A trapped particle with a non-parabolic dispersion

(a) A particle on the line has the energy K + x², with ħ = 1 and K = 4p² − 1/(1 + p²) + 6/(1 + p²)², where p is its momentum. Enclose its lowest level, written E₀.
(b) As in (a), with K = 4p² − 6/(1 + p²) + 6/(1 + p²)².

Bounds are rounded outwards (lower ones down, upper ones up). Gaps and percentages come from the rounded numbers as printed.

(a) In momentum space the trap acts as the kinetic energy and K as the potential. Renaming p as x gives H = −d²/dx² + V. Here V = 4x² − 1/(1 + x²) + 6/(1 + x²)². The ground state has no node, so work among even states. Put y = 1/(1 + x²) ∈ (0, 1], so that y′ = −2xy², x² = 1/y − 1 and V = 4/y − 4 − y + 6y².

For real W(x), integrating ‖ψ′ + Wψ‖² by parts gives H = A†A + U, with A = d/dx + W and U = V + W′ − W². As A†A ≥ 0, E₀ ≥ inf U, and a number lies under U if the difference can be written with no negative term.

With W = ax, U = (4 − a²)/y + a² + a − 4 − y + 6y², and inf U is largest near a = 0.979. For W = x,
  W′ = 1 and W² = 1/y − 1
  U = 3/y − 2 − y + 6y²
  y(U − 112/25) = 3 − 162y/25 − y² + 6y³ = 6y(y − 2/3)² + 7(y − 49/75)² + 68/5625 ≥ 0
so E₀ ≥ 112/25 = 4.48.

With W = x(a + by²), U = (4 − a²)/y + a² + a − 4 − (2ab + 1)y + (2ab − 3b + 6)y² + (4b − b²)y³ + b²y⁴, and inf U is largest near a = 1.63 and b = −1.36. For W = x(5/3 − 7y²/5),
  W′ = 5/3 + 21y²/5 − 28y³/5 and W² = 25/(9y) − 25/9 − 14y/3 + 14y²/3 + 49y³/25 − 49y⁴/25
  U = 11/(9y) + 4/9 + 11y/3 + 83y²/15 − 189y³/25 + 49y⁴/25
  y(U − 79/15) = 11/9 − 217y/45 + 11y²/3 + 83y³/15 − 189y⁴/25 + 49y⁵/25 = (1 − y)[(y − 1/2)²[y(91/25 − 49y/25) + 659/300] + 2(y − 347/600)² + 247/60000] ≥ 0
so E₀ ≥ 79/15 > 5.266.

Upper bound. The mean energy of any trial state is at least E₀. The state ψ = y^a has ⟨yⁿ⁺¹⟩/⟨yⁿ⟩ = (4a + 2n − 1)/(2(2a + n)), and kinetic energy a(4a − 1)/(2(2a + 1)). So ⟨H⟩ = a(4a − 1)/(2(2a + 1)) + 8(2a − 1)/(4a − 3) − 4 − (4a − 1)/(4a) + 3(4a + 1)(4a − 1)/(4a(2a + 1)), which has a minimum near a = 1.52, and a = 3/2 gives E₀ ≤ 15/16 + 16/3 − 4 − 5/6 + 35/8 = 93/16 < 5.813.

A more flexible state does better. Take ψ = (1 − 2y/3)φ with φ = y², so that ψ′/φ = x(4y² − 4y). Averaging over the normalized φ², ⟨yⁿ⁺¹⟩/⟨yⁿ⟩ = (2n + 7)/(2(n + 4)), so ⟨1/y⟩ = 6/5, ⟨y⟩ = 7/8, ⟨y²⟩ = 63/80, ⟨y³⟩ = 231/320 and ⟨y⁴⟩ = 429/640. Then
  norm = ⟨1 − 4y/3 + 4y²/9⟩ = 1 − 7/6 + 7/20 = 11/60
  kinetic = ⟨16y − 48y² + 48y³ − 16y⁴⟩ = 14 − 189/5 + 693/20 − 429/40 = 1/8
  potential = ⟨4/y − 28/3 + 55y/9 + 50y²/9 − 76y³/9 + 8y⁴/3⟩ = 24/5 − 28/3 + 385/72 + 35/8 − 1463/240 + 143/80 = 317/360
and E₀ ≤ (1/8 + 317/360)/(11/60) = 181/33 < 5.485.

So 5.266 ≤ E₀ ≤ 5.485, a gap of 16% of the zero-point energy (1.40). Numerically (uncertified) E₀ ≈ 5.3471. On the same scale the lower bounds 4.480 and 5.266 miss it by 62% and 5.8%, and the upper bounds 5.813 and 5.485 by 33% and 9.9%.

(b) Here V = 4x² − 6/(1 + x²) + 6/(1 + x²)². Put y = 1/(1 + x²) ∈ (0, 1], so that y′ = −2xy², x² = 1/y − 1 and V = 4/y − 4 − 6y + 6y².

With W = ax, U = (4 − a²)/y + a² + a − 4 − 6y + 6y², and inf U is largest near a = 1.51. For W = 3x/2,
  W′ = 3/2 and W² = 9/(4y) − 9/4
  U = 7/(4y) − 1/4 − 6y + 6y²
  y(U − 15/16) = 7/4 − 19y/16 − 6y² + 6y³ = (y − 3/4)²(3 + 6y) + (1/16)(1 − y) ≥ 0
so E₀ ≥ 15/16 > 0.93.

Upper bound. The state ψ = y^a has ⟨yⁿ⁺¹⟩/⟨yⁿ⟩ = (4a + 2n − 1)/(2(2a + n)), and kinetic energy a(4a − 1)/(2(2a + 1)). So ⟨H⟩ = a(4a − 1)/(2(2a + 1)) + 8(2a − 1)/(4a − 3) − 4 − 3(4a − 1)/(2a) + 3(4a + 1)(4a − 1)/(4a(2a + 1)), which has a minimum near a = 1.69, and a = 2 gives E₀ ≤ 7/5 + 24/5 − 4 − 21/4 + 189/40 = 67/40 < 1.68.

A more flexible state does better. Take ψ = (1 − 2y/3)φ with φ = y^(5/2), so that ψ′/φ = x(14y²/3 − 5y). Averaging over the normalized φ², ⟨yⁿ⁺¹⟩/⟨yⁿ⟩ = (2n + 9)/(2(n + 5)), so ⟨1/y⟩ = 8/7, ⟨y⟩ = 9/10, ⟨y²⟩ = 33/40, ⟨y³⟩ = 429/560 and ⟨y⁴⟩ = 1287/1792. Then
  norm = ⟨1 − 4y/3 + 4y²/9⟩ = 1 − 6/5 + 11/30 = 1/6
  kinetic = ⟨25y − 215y²/3 + 616y³/9 − 196y⁴/9⟩ = 45/2 − 473/8 + 1573/30 − 1001/64 = 161/960
  potential = ⟨4/y − 28/3 + 10y/9 + 110y²/9 − 32y³/3 + 8y⁴/3⟩ = 32/7 − 28/3 + 1 + 121/12 − 286/35 + 429/224 = 73/1120
and E₀ ≤ (161/960 + 73/1120)/(1/6) = 313/224 < 1.40.

So 0.93 ≤ E₀ ≤ 1.40, a gap of 33% of the zero-point energy (1.43). Numerically (uncertified) E₀ ≈ 1.332. On the same scale the lower bound misses it by 28%, and the upper bounds 1.68 and 1.40 by 24% and 4.8%.